Barta bounds for the 3pσ level of ClNa²⁷⁺ at R = 1

An electron in ℝ³ has H = −½Δ − 17/r_A − 11/r_B in atomic units, with A and B fixed 1 apart. With ξ = r_A+r_B and η = r_B−r_A, 3pσ is f(ξ)g(η), where f has one node and g has one node. We enclose its energy E without any integral.

Bounds are rounded outwards (lower ones down, upper ones up). Gaps come from the printed bounds.

For E = −2p², 2r_Ar_B(H−E) acts on fg as the sum of
X = −(ξ²−1)∂² − 2ξ∂ + p²(ξ²−1) − 28ξ and Y = −(1−η²)∂² + 2η∂ + p²(1−η²) − 6η.
X's second eigenvalue α and Y's second β grow with p and cancel at 3pσ, so α + β ≥ 0 at some p proves E ≥ −2p². Barta's inequality, applied between the nodes, keeps them within the ranges of Xf/f and Yg/g for trial functions with the right numbers of nodes. These ratios have poles unless Xf and Yg vanish at the nodes.

From below, take p = 3.9, t = (ξ−1)/(ξ+1) in [0,1), and f = (ξ+1)^(2.59) e^(−3.9ξ)h(t). Then Xf/f has the term (7.8×3.59 − 28)ξ ≥ 0.002, and the rest is −22.792 − 6.708t − [t(1−t)²h″ + (1 − 12.42t − 4.18t²)h′]/h. Put h = (t−0.08)exp(∫v dt) with v = ℓ + (t−0.08)(−0.02), where ℓ ≈ 0.150 has the least degree that makes Xf vanish at 0.08. That makes the rest
−10.444 − 0.008t + 0.018t² − 0.059t³ + 0.007t⁴ − 0.0004t⁵,
which runs from −10.444 at t = 0 to −10.486 at 1. Adding the ξ term's 0.002, α ≥ −10.49.
Put g = (η−0.86)exp(∫v dη) with v = ℓ + (η−0.86)(3.04 + 0.01η), where ℓ ≈ 3.303 has the least degree that makes Yg vanish at 0.86. Then Yg/g = 15.21 − 6η − 15.21η² − (1−η²)(3.505 + 4.192η + 9.203η² + 0.061η³ + 0.0001η⁴) + 2η(0.688 + 3.031η + 0.01η²) − (−1.600 − 6.585η − 6.08η² − 0.02η³), the last bracket coming from differentiating the factor (η−0.86). That is
13.305 − 2.231η − 8.765η² + 4.172η³ + 9.203η⁴ + 0.061η⁵ + 0.0001η⁶,
whose turning and end values are 11.742 at η = −1, 11.077 at −0.83, 13.442 at −0.12, 10.909 at 0.61 and 15.745 at 1. So β ≥ 10.90, α + β ≥ 0.41, and E ≥ −2(3.9)² ≥ −30.5. Here and below, coefficients are shown rounded, but each step and value uses the exact ones.

From above, take p = 3.792, and f = (ξ+1)^(2.691) e^(−3.792ξ)h(t). Then Xf/f has the term (7.584×3.691 − 28)ξ ≤ −0.007456, and the rest is −23.0995 − 7.2415t − [t(1−t)²h″ + (1 − 11.786t − 4.382t²)h′]/h. Put h = (t−0.0843)exp(∫v dt) with v = ℓ + (t−0.0843)(−0.026), where ℓ ≈ 0.1747 has the least degree that makes Xf vanish at 0.0843. That makes the rest
−11.4141 − 0.0323t + 0.0351t² − 0.0863t³ + 0.0106t⁴ − 0.0007t⁵,
which runs from −11.4141 at t = 0 to −11.4876 at 1. Adding the ξ term's −0.007456, α ≤ −11.421.
Put g = (η−0.817)exp(∫v dη) with v = ℓ + (η−0.817)(3.404 + 0.873η), where ℓ ≈ 2.4571 has the least degree that makes Yg vanish at 0.817. Then Yg/g = 14.3793 − 6η − 14.3793η² − (1−η²)(2.7957 + 0.0024η + 6.6745η² + 4.6981η³ + 0.7621η⁴) + 2η(−0.3240 + 2.6908η + 0.873η²) − (0.7932 − 3.1681η − 6.808η² − 1.746η³)
= 10.7904 − 3.4822η − 6.0685η² − 1.2037η³ + 5.9123η⁴ + 4.6981η⁵ + 0.7621η⁶,
whose turning and end values are 11.3842 at η = −1, 11.3964 at −0.91, 11.3869 at −0.70, 11.4005 at −0.46, 7.2597 at 0.69 and 11.4085 at 1. So β ≤ 11.409, α + β ≤ −0.012, and E ≤ −2(3.792)² ≤ −28.75.

At p = 3.9, α's floor −10.49 becomes −27.21 with the node 0.08 at 0.07, −12.70 with the node 0.08 at 0.09 and −10.45 without the coefficient −0.02. At p = 3.9, β's floor 10.90 becomes 8.69 with the node 0.86 at 0.81, 8.03 with the node 0.86 at 0.91, 0.43 without the coefficient 3.04 and 10.91 without the coefficient 0.01. A floor can rise here because the certificate's numbers were rounded. Without (ξ+1)^(2.59), Xf/f would fall like −20.2ξ and give no bound.

Tuning p, the nodes and the polynomials in the two exponents, of the listed degrees in t and η, gives these bounds on E. It starts from a fit to the finite-difference results below. The slack is how far the floors lie under α and β at the true p.
degrees | lower | upper | gap/(−E) | slack under α, β | time
1, 1 | −43.2 | −25.9 | 60% | 0.007, 7 | 0.1 s
1, 2 | −29.7 | −28.3 | 4.8% | 0.007, 0.6 | 0.2 s
2, 3 | −29.63 | −28.79 | 2.9% | 0.0008, 0.6 | 0.1 s
2, 4 | −29.06 | −28.80 | 0.90% | 0.0008, 0.1 | 0.2 s
3, 5 | −29.01 | −28.85 | 0.55% | 2×10⁻⁶, 0.08 | 0.2 s
4, 7 | −28.921 | −28.886 | 0.12% | <10⁻⁶, 0.02 | 0.2 s
5, 9 | −28.9038 | −28.8960 | 0.027% | <10⁻⁶, 0.004 | 0.2 s

Finite differences, uncertified, give E ≈ −28.8993 and α = −β ≈ −11.34, with f vanishing at t ≈ 0.084 and g vanishing at η ≈ 0.829.